Moment hierarchy for a compass–Γ-type model on a six-coordinated hexagonal net, K = (−1, −1), Γ = −0.3

Spins 1/2 with Pauli matrices σ = (X, Y, Z) sit on an infinite six-coordinated hexagonal net. Its 3D cell has three sites (A1 to A3), and A2(0,1,0) is A2 shifted by (0,1,0) cells. Each cell's nine bonds form two symmetry classes:
class 1, K₁ = −1: x-bonds A1–A2(0,1,0), A1–A3(−1,0,1), A2–A3(−1,−1,0); y-bonds A1–A2, A1–A3(0,0,1), A2–A3 (making a connected net)
class 2, K₂ = −1: z-bonds A1–A1(0,0,1), A2–A2(0,0,1), A3–A3(0,0,1) (making chains)
H = Σ K σᵞᵢσᵞⱼ + Γ Σ (σᵅᵢσᵝⱼ + σᵝᵢσᵅⱼ) counts each bond once, with Γ = −0.3. Here γ is the bond's own axis, and α and β are the other two. Bound the ground-state energy per site, e.

Bounds and proved ranges are rounded outwards (lower ends down, upper ends up). Gaps and percentages come from the printed numbers.

Let k₁, k₂ be the means of ⟨σᵞσᵞ⟩ over each class and g₁, g₂ those of ⟨σᵅσᵝ + σᵝσᵅ⟩ over each class. Then e = −2k₁ − k₂ − 0.6 g₁ − 0.3 g₂. A symmetry that permutes the bonds' axes permutes X, Y and Z with them, by a rotation that includes time reversal if the permutation is odd. One bond is diagonal in Bell states, with levels 1, 1, −0.4, −1.6. Term by term, e ≥ −3 × 1.6 = −4.8000.

Any state bounds e from above. These repeat a unit along the given cell vectors, perhaps with commuting or disjoint gates on top, so that interval arithmetic can evaluate them on the infinite lattice.
optimized unit | repeated by | e ≤
three unentangled spins | (1,0,0) (0,1,0) (0,0,1) | −1.6 + 10⁻⁶
three spins with 9 commuting gates exp(−iθSᶻSᶻ), one a bond, in local axes | (1,0,0) (0,1,0) (0,0,1) | −1.8143
one 15-site cluster | (1,1,−3) (1,0,0) (0,1,2) | −1.7821
one 15-site cluster joined by three 4-site and one 3-site gate | (1,1,−2) (1,0,1) (0,1,2) | −1.8696

The matrix ⟨P†Q⟩ over any list of operators is positive semidefinite in every state. A ground state averaged over symmetries keeps its energy, so entries can be equated under translations and 12 point operations, and many vanish or coincide by spin symmetries and time reversal. Optimizing over the remaining entries, or moments, is a semidefinite program, whose dual certificate is verified in interval arithmetic. The list is centred on A1, with 1 included, and reach is the sum of an operator's sites' distances from the centre, in bonds. For example, with A1, A2(0,1,0), A2, A1(0,0,1) as sites 0 to 3, the matrix's real part includes
P \ Q | X₀ | X₁ | Y₃ | iZ₀Y₂ | iZ₀Z₁
X₀ | 1 | k₁ | (1/2)g₂ | k₁ | (1/2)g₁
X₁ | k₁ | 1 | ⟨X₁Y₃⟩ | 0 | (1/2)g₁
Y₃ | (1/2)g₂ | ⟨X₁Y₃⟩ | 1 | 0 | 0
iZ₀Y₂ | k₁ | 0 | 0 | 1 | ⟨Z₁Y₂⟩
iZ₀Z₁ | (1/2)g₁ | (1/2)g₁ | 0 | ⟨Z₁Y₂⟩ | 1

rung | operators added (how many) | moments | e ≥ | relative gap to −1.8696 | uncertified k₁, k₂, g₁, g₂ | seconds
1 | X, Y, Z to reach 1 (21); H's own bond strings to reach 1 (18) | 38 | −2.3196 | 24% | 0.51, 0.55, 0.90, 0.72 | <0.1
2 | X, Y, Z to reach 2 (75); H's own bond strings to reach 3 (108) | 766 | −2.3030 | 23% | 0.49, 0.56, 0.89, 0.76 | 0.8
3 | other Pauli strings on bonds to reach 1 (36) | 1346 | −2.0042 | 7.2% | 0.43, 0.45, 0.79, 0.72 | 2
4 | X, Y, Z to reach 3 (201) | 1703 | −1.9718 | 5.5% | 0.42, 0.44, 0.78, 0.73 | 6

Starting from rung 3's −2.0042, each group of operators is either dropped or extended by one shell:
operators | e ≥ if dropped | next reach (how many) | moments | e ≥ if extended
X, Y, Z | −2.1892 | 3 (201) | 1703 | −1.9718
H's own bond strings | −2.0109 | not run | – | –
other Pauli strings on bonds | −2.3030 | not run | – | –
Dropping other Pauli strings on bonds costs most, 0.2988 or 222% of that rung's gap.

Rung 4 raises the −4.8000 found by hand to −1.9718, with a separate certificate that isn't printed. So −1.9718 ≤ e ≤ −1.8696, which is 0.2696 to 0.3718 below the unentangled state's −1.6. Diagonalizing 12 sites with periods (1,1,−2) (1,0,1) (0,1,1) gives an uncertified −1.8936. Minimizing and maximizing a mean under rung 3 and e ≤ −1.8696 bounds it too.
symmetry-averaged mean | rung 4, uncertified | best trial state | proved range
k₁ | 0.424 | 0.388 | 0.275 to 0.533
k₂ | 0.435 | 0.402 | 0.174 to 0.697
g₁ | 0.781 | 0.757 | not run
g₂ | 0.733 | 0.791 | 0.044 to 1.151

At other values of Γ, rung 3 and a state with commuting gates, its repeating unit and angles chosen afresh for each row, give these bounds, beside the rung's uncertified means:
Γ | e ≥ | e ≤ | relative gap | k₁ | k₂ | g₁ | g₂
−0.9 | −3.4504 | −3.1738 | 8.7% | 0.41 | 0.41 | 0.82 | 0.81
−0.7 | −2.9604 | −2.7205 | 8.8% | 0.42 | 0.42 | 0.82 | 0.80
−0.5 | −2.4761 | −2.2673 | 9.2% | 0.42 | 0.43 | 0.81 | 0.78
−0.1 | −1.5733 | −1.3621 | 16% | 0.44 | 0.50 | 0.70 | 0.50
0.1 | −1.5614 | −1.3239 | 18% | 0.44 | 0.52 | −0.65 | −0.36
0.5 | −2.3266 | −1.9368 | 20% | 0.41 | 0.47 | −0.71 | −0.64